Quantum Max Cut on a graph with 7 vertices and 11 edges

On 7 qubits, hᵢⱼ = (1 − SWAPᵢⱼ)/2 projects on a singlet. Bound the top eigenvalue λ of Σ hᵢⱼ over the 11 edges 1–2, 1–6, 2–3, 2–5, 3–4, 3–6, 4–5, 4–6, 5–6, 5–7, 6–7.

Bounds are rounded outwards (lower ones down, upper ones up). Percentages come from the printed bounds, and the share of λ that the matching achieves is rounded down.

Any state's score bounds λ from below. A maximum cut, {1,3,5,7} | {2,4,6}, misses 4–6, 5–7, and scores 9/2 as a product state. Singlets on the matching 1–6, 3–4, 5–7 leave 1/4 on the other edges, and score 3 + 8/4 = 5.

From above, a star of d edges has Σh ≤ (d+1)/2, so the positive parts of 2⟨h⟩ − 1 form a fractional matching. Its dual, yᵢ + yⱼ ≥ 1 with y = 1/2 on every vertex, gives λ ≤ (11 + 3.5)/2 = 7.25.

Squares of Hermitian operators are nonnegative, and expand by h² = h and {hᵢⱼ, hᵢₖ} = (hᵢⱼ + hᵢₖ − hⱼₖ)/2.
  (4 − 2h₁₂ − 3h₁₆)² = 16 − 9h₁₂ − 12h₁₆ − 3h₂₆, weight 19
  (8 − 4h₁₂ − 5h₂₃ − 3h₂₅)² = 64 − 32h₁₂ − 37.5h₂₃ − 25.5h₂₅ − 10h₁₃ − 6h₁₅ − 7.5h₃₅, weight 14
  (8 − 4h₂₃ − 5h₃₄ − 3h₃₆)² = 64 − 32h₂₃ − 37.5h₃₄ − 25.5h₃₆ − 10h₂₄ − 6h₂₆ − 7.5h₄₆, weight 3
  (5 − 3(h₃₄ + h₄₅) − 2h₄₆)² = 25 − 13.5(h₃₄ + h₄₅) − 10h₄₆ − 4.5h₃₅ − 3(h₃₆ + h₅₆), weight 17
  (9 − 3h₂₅ − 5h₄₅ − 2h₅₆ − 4h₅₇)² = 81 − 28.5h₂₅ − 42.5h₄₅ − 20h₅₆ − 36h₅₇ − 7.5h₂₄ − 3h₂₆ − 6h₂₇ − 5h₄₆ − 10h₄₇ − 4h₆₇, weight 9
  (7 − 4h₁₆ − 2h₃₆ − (h₄₆ + h₅₆) − 3h₆₇)² = 49 − 26h₁₆ − 15h₃₆ − 8(h₄₆ + h₅₆) − 21h₆₇ − 4h₁₃ − 2(h₁₄ + h₁₅) − 6h₁₇ − (h₃₄ + h₃₅) − 3h₃₇ − 0.5h₄₅ − 1.5(h₄₇ + h₅₇), weight 15
  (3 − 2(h₃₄ + h₃₆ + h₄₆))² = 9 − 6(h₃₄ + h₃₆ + h₄₆), weight 44
  (3 − 2(h₅₆ + h₅₇ + h₆₇))² = 9 − 6(h₅₆ + h₅₇ + h₆₇), weight 45
The weighted sum is ≥ 0, with constant 19×16 + 14×64 + 3×64 + 17×25 + 9×81 + 15×49 + 44×9 + 45×9 = 4082. Dropping non-edges, each coefficient of −h should reach 621:
  1–2: 19×9 + 14×32 = 619, short by 2
  1–6: 19×12 + 15×26 = 618, short by 3
  2–3: 14×37.5 + 3×32 = 621
  2–5: 14×25.5 + 9×28.5 = 613.5, short by 7.5
  3–4: 3×37.5 + 17×13.5 + 15×1 + 44×6 = 621
  3–6: 3×25.5 + 17×3 + 15×15 + 44×6 = 616.5, short by 4.5
  4–5: 17×13.5 + 9×42.5 + 15×0.5 = 619.5, short by 1.5
  4–6: 3×7.5 + 17×10 + 9×5 + 15×8 + 44×6 = 621.5
  5–6: 17×3 + 9×20 + 15×8 + 45×6 = 621
  5–7: 9×36 + 15×1.5 + 45×6 = 616.5, short by 4.5
  6–7: 9×4 + 15×21 + 45×6 = 621
Since h ≤ 1, λ ≤ (4082 + 23)/621 < 6.6104.

Diagonalization certifies 6.13414 ≤ λ ≤ 6.13415. Measured from the lower end, the stars are 18% off and these squares 7.8%. At level k of a hierarchy, a semidefinite program finds the best sum of squares of degree-k polynomials in Paulis or swaps:
  Pauli level 1 (21 moments): λ ≤ 8.4630, 38% off
  swap level 1 (126 moments): λ ≤ 6.1953, 1.0% off
  Pauli level 2 (126 moments): λ ≤ 6.1435, 0.15% off
  swap level 2 (231 moments, 1 s): λ ≤ 6.13415, <0.001% off

Uncertified ⟨h⟩ at swap level 1 (in brackets, the top eigenstate): 0.67 (0.64) on 1–2, 0.74 (0.74) on 1–6, 0.70 (0.70) on 2–3, 0.57 (0.59) on 2–5, 0.65 (0.62) on 3–4, 0.52 (0.54) on 3–6, 0.73 (0.76) on 4–5, 0.22 (0.21) on 4–6, 0.36 (0.40) on 5–6, 0.54 (0.44) on 5–7, 0.49 (0.49) on 6–7. The relaxation puts 7.633 on the 21 pairs within {1…7}, where a total spin ≥ 1/2 allows (7 − 1)(7 + 3)/8 = 7.5. That constraint alone gives 6.1714, closing 39% of the gap.

Total spin 7/2 scores 0. For each lower total spin S, the top eigenvalue, and its bound from swap level 1 with ⟨hS²⟩ = S(S+1)⟨h⟩ imposed:
  S = 5/2, irrep [6,1], dimension 7 − 1 = 6: 3.183; bound 3.184
  S = 3/2, irrep [5,2], dimension 21 − 7 = 14: 5.224; bound 5.237
  S = 1/2, irrep [4,3], dimension 35 − 21 = 14: 6.134; bound 6.153
Only S = 1/2 has a bound reaching λ.

By the printed squares alone, the matching achieves 5/6.6104 ≥ 75.6% of λ.